The third S° level of four bosons on a centre of charge 10, by projecting the repulsion

Four identical spinless bosons of unit mass and charge −1 move around a fixed charge Z = 10. In the continuum and in atomic units, H = Σᵢ(pᵢ²/2 − 10/rᵢ) + Σᵢ<ⱼ 1/rᵢⱼ. The sector S° has L = 0 and odd parity, with multiplets at E₁ ≤ E₂ ≤ …. Enclose E₃.

Bounds and ranges are rounded outwards (lower ends down, upper ends up), with the blocks' levels rounded down. The shares kept and each step's gap come from the printed numbers.

Without repulsion the orbitals lie at −50/n², and S° begins with 1s2p3p4p and 1s2p3d4d at −71.181; 1s2p3p5p and 1s2p3d5d at −70.056. So E₃ ≥ −70.056. As Z → ∞ the third level becomes 95.5% 1s2p3p5p and 4.5% 1s2p3d5d. The hydrogenic Slater integrals of 1s2p3p5p, in units of Z, are F⁰ = 59/243, G¹ = 112/2187 for 1s2p; F⁰ = 1783/16384, G¹ = 891/65536 for 1s3p; F⁰ = 0.03949, G¹ = 0.002787 for 1s5p; F⁰ = 36697/390625, F² = 2022/78125, G⁰ = 96768/9765625, G² = 110592/9765625 for 2p3p; F⁰ = 0.03648, F² = 0.004795, G⁰ = 0.001446, G² = 0.001906 for 2p5p; F⁰ = 0.03256, F² = 0.007868, G⁰ = 0.001575, G² = 0.002081 for 3p5p.

For a projector P on pair functions, Cauchy–Schwarz gives 1/r₁₂ ≥ P(P r₁₂ P)⁻¹P (Bazley). With a single function this replaces ⟨1/r₁₂⟩ by 1/⟨r₁₂⟩. At Z = 10 the six pairs of 1s2p3p5p S° are:
pair | number | ⟨1/r₁₂⟩ | ⟨r₁₂⟩ | share kept
1s2p P° | 1 | F⁰ + G¹/3 = 2.599 | 0.5108 | 75%
1s3p P° | 1 | F⁰ + G¹/3 = 1.134 | 1.258 | 70%
1s5p P° | 1 | F⁰ + G¹/3 = 0.4042 | 3.653 | 68%
2p3p Pᵉ | 1 | F⁰ − F²/5 − G⁰ + G²/5 = 0.8112 | 1.379 | 89%
2p5p Pᵉ | 1 | F⁰ − F²/5 − G⁰ + G²/5 = 0.3446 | 3.695 | 79%
3p5p Pᵉ | 1 | F⁰ − F²/5 − G⁰ + G²/5 = 0.2983 | 3.896 | 86%
Summed over pairs, that keeps 4.28 of a repulsion of 5.59. With 1s2p3d5d mixed in, the first-order repulsion is 0.55824Z = 5.58.

Let P cover all pairs from 1s, 2p–5p, 3d–5d, so that a boson outside this set feels no repulsion. Lower all omitted orbitals of each l to the first of them, written for instance ≥4f (Fox). This comparison Hamiltonian splits into blocks. The inner block, with all four in the set, has 112 states, starting at −66.155, −65.858 and −65.396. The others have infinitely degenerate levels. Here are the lowest few, one for each symmetry of the core, which is named by its largest component:
1s2p P° + ≥4f, ≥4f: −60.412 − 50/16 − 50/16 ≥ −66.662
1s2p3p Pᵉ + ≥6p: −64.333 − 50/36 ≥ −65.722
1s2p3d D° + ≥6d: −64.159 − 50/36 ≥ −65.548
1s3d4d Fᵉ + ≥4f: −56.743 − 50/16 ≥ −59.868
The first undercuts −65.396, so E₃ ≥ −66.662.

Next we add hydrogenic shells or compact orbitals r^(l+j) exp(−8r), j = 0, 1, …, whose one-boson levels are also replaced by lower bounds. Compact (1,1) means one s and one p in all. At each step E₃ lies above the lesser of the two block columns, and below full CI in the same orbitals, all verified in interval arithmetic. Gaps are relative to 5.140, the best CI energy's rise above −70.056, and times leave out the integrals and the other moves.
step | added | states | inner block's third level | lowest other block | CI | gap | seconds | other moves tried, and their gaps
1 | 1s, 2p–5p, 3d–5d | 112 | −65.396 | P° + ≥4f, ≥4f at −66.662 | −64.356 | 45% | 0.2 | –
2 | 6p, 6d, 4f | 490 | −65.437 | Pᵉ + ≥7p at −65.341 | −64.809 | 12% | 0.4 | –
3 | compact (1,1) | 760 | −65.173 | Pᵉ + ≥7p at −65.082 | −64.872 | 5.9% | 0.5 | 7p, 7d: 12%
4 | compact (2,2,1) | 1620 | −65.032 | Pᵉ + ≥7p at −64.952 | −64.900 | 2.6% | 0.5 | 7p, 7d: 5.6%
5 | compact (3,3,2,1) | 3908 | −64.992 | Pᵉ + ≥7p at −64.918 | −64.908 | 1.6% | 0.9 | 7p, 7d: 2.5%; 5f: 2.6%
6 | compact (5,4,3,2) | 8456 | −64.971 | Pᵉ + ≥7p at −64.900 | −64.913 | 1.1% | 2.0 | 7p, 7d: 1.6%; 5f: 1.6%
7 | compact (7,6,5,4,3) | 38861 | −64.951 | Pᵉ + ≥7p at −64.883 | −64.916 | 0.68% | 12 | 7p, 7d: 1.1%; 5f: 1.1%
Step 2 moves the limiting block's ≥4f to ≥5f for two bosons, worth 50(1/16 − 1/25 + 1/16 − 1/25) = 2.25, and the bound, now set by the inner block, gains 1.225. Thus −64.951 ≤ E₃ ≤ −64.916, from step 7.

These diagnostics are uncertified, and use unrounded values. The last CI state's repulsion of 4.69 comes mainly from the pair symmetries below. The fourth column is the share that the projection misses in each step's own CI state. The last is how far the third inner level, whichever state that then is, falls if this symmetry's repulsion is dropped.
symmetry | pairs | repulsion | missed at steps 1–7 | fall
P° | 2.92 | 3.47 | 20%, 15%, 5.0%, 2.7%, 1.8%, 1.4%, 0.90% | 3.27
Pᵉ | 2.92 | 1.13 | 11%, 2.1%, 1.5%, 0.50%, 0.24%, 0.12%, 0.040% | 0.867
D | 0.08 | 0.0500 | 15%, 4.3%, 4.1%, 0.98%, 0.24%, 0.16%, 0.062% | 0.740
D° | 0.08 | 0.0436 | 11%, 2.6%, 2.6%, 1.8%, 0.80%, 0.44%, 0.14% | 0.661
In all 0.032 is missed, 98% of it in P° pairs, against a last gap of 0.035. Traces aside, the CI state (in brackets, the inner block's) has 1.000 (1.000) s, 2.916 (2.920) p and 0.084 (0.080) d bosons, and in unscreened orbitals it includes 45% (46%) 1s2p3p5p, 35% (33%) 1s2p3p6p, 8.9% (9.0%) 1s2p3p4p and 2.7% (2.5%) 1s2p4p6p.

Only a core of unnatural parity couples with a free boson to S°. The S° continuum starts at the lowest Pᵉ level of three bosons, which a separate calculation puts in [−63.831, −63.830]. So E₃ is bound by 1.085 to 1.121. Step 7's other eigenvalues put E₁ in [−65.626, −65.591] and E₂ in [−65.422, −65.388]. With the inner block's next level in place of its third, the lower bound on E₄ first clears −64.916 at step 6, with −64.900, and reaches −64.883 at step 7, which proves E₄ − E₃ ≥ 0.033.

Beyond first order, Δ = E₃ + (1261/1800)Z² − 0.55824Z lies in [−0.478, −0.442]. Projection and CI at other charges give:
Z = 6 (1s, 2p–8p, 3d–8d, 4f–5f, 5g + 25 compact): E₃ in [−22.327, −22.312], Δ in [−0.457, −0.441]
Z = 18 (1s, 2p–6p, 3d–6d, 4f + 25 compact): E₃ in [−217.455, −217.368], Δ in [−0.524, −0.436]